Bazley's bounds for two particles on a 4-sphere, with Lorentzian repulsion

Two spin-½ fermions on the surface of a 4-sphere in ℝ⁵ have H = −½(∇₁² + ∇₂²) + V, with V = 8/(0.25 + r²) along the chord r, for unit radius. E is the lowest level of symmetry ¹Fᵉ, whose states are functions of r times (ζ₁z₂ − ζ₂z₁)(ζ₁² − ζ₂²), with ζ = x + iy.

Bounds are rounded outwards (lower ones down, upper ones up). Gaps come from the printed numbers.

Write the state as f(r) times the free state with orbital momenta 1 and 3. On f, H = 11 + K + V, and means ⟨…⟩ have the weight r⁷(4 − r²)³ on [0, 2]. Here Krᵏ = ¼k(k + 14) rᵏ − k(k + 6) rᵏ⁻², so Kr² = −16 + 8r² and Kr⁴ = −40r² + 18r⁴. ⟨Krᵏ⟩ = 0 gives ⟨r²⟩ = 2, ⟨r⁴⟩ = 40/9, ⟨r⁶⟩ = 32/3, ⟨r⁸⟩ = 896/33 and ⟨r¹⁰⟩ = 7168/99.

K has eigenfunctions f₀ = 1, f₁ = 1 − (1/2)r² and f₂ = 1 − (9/8)r² + (9/32)r⁴, at 0, 8 and 18, and ⟨f₁²⟩ = ⟨1 − r² + (1/4)r⁴⟩ = 1 − 2 + 10/9 = 1/9 and ⟨f₂²⟩ = ⟨1 − (9/4)r² + (117/64)r⁴ − (81/128)r⁶ + (81/1024)r⁸⟩ = 1 − 9/2 + 65/8 − 27/4 + 189/88 = 1/44. If P projects on the first n, Schwarz's inequality gives Bazley's V ≥ P(PV⁻¹P)⁻¹P. K plus this smaller operator is an n × n matrix with all other levels untouched, so its levels are lower bounds. V⁻¹ = (0.25 + r²)/8 needs
⟨f₀|0.25 + r²|f₀⟩ = ⟨1/4 + r²⟩ = 1/4 + 2 = 9/4
⟨f₀|0.25 + r²|f₁⟩ = ⟨1/4 + (7/8)r² − (1/2)r⁴⟩ = 1/4 + 7/4 − 20/9 = −2/9
⟨f₁|0.25 + r²|f₁⟩ = ⟨1/4 + (3/4)r² − (15/16)r⁴ + (1/4)r⁶⟩ = 1/4 + 3/2 − 25/6 + 8/3 = 1/4
⟨f₀|0.25 + r²|f₂⟩ = ⟨1/4 + (23/32)r² − (135/128)r⁴ + (9/32)r⁶⟩ = 1/4 + 23/16 − 75/16 + 3 = 0
⟨f₁|0.25 + r²|f₂⟩ = ⟨1/4 + (19/32)r² − (181/128)r⁴ + (207/256)r⁶ − (9/64)r⁸⟩ = 1/4 + 19/16 − 905/144 + 69/8 − 42/11 = −4/99
⟨f₂|0.25 + r²|f₂⟩ = ⟨1/4 + (7/16)r² − (459/256)r⁴ + (855/512)r⁶ − (2511/4096)r⁸ + (81/1024)r¹⁰⟩ = 9/176.
Normalized, V⁻¹ ≈ [[0.2813, −0.08333, 0], [−0.08333, 0.2813, −0.1005], [0, −0.1005, 0.2813]], which is inverted before rounding.
n = 1 gives the level 8/(9/4) ≈ 3.556 < 8, so E − 11 ≥ 3.555.
For n = 2, inverting and adding K gives [[3.8977, 1.1549], [1.1549, 11.8977]], with lowest eigenvalue 7.8977 − √(4² + 1.1549²) ≈ 3.734 < 18, so E − 11 ≥ 3.734.
For n = 3, inverting and adding K gives [[3.9534, 1.3429, 0.4799], [1.3429, 12.5322, 1.6196], [0.4799, 1.6196, 22.1343]], with lowest eigenvalue 3.745 < 30, so E − 11 ≥ 3.745.

Rayleigh–Ritz in the same functions gives upper bounds. Here are the bounds on E − 11, with gaps relative to V's shift of this level, about 3.75.
n | lower | upper | gap
1 | 3.555 | 3.970 | 11%
2 | 3.734 | 3.752 | 0.48%
4 | 3.74659 | 3.74696 | 0.0099%
8 | 3.7468966 | 3.7468980 | 3.7×10⁻⁵%
16 | 3.74689783000 | 3.74689783014 | 3.7×10⁻⁹%
Altogether 14.74689783000 ≤ E ≤ 14.74689783014.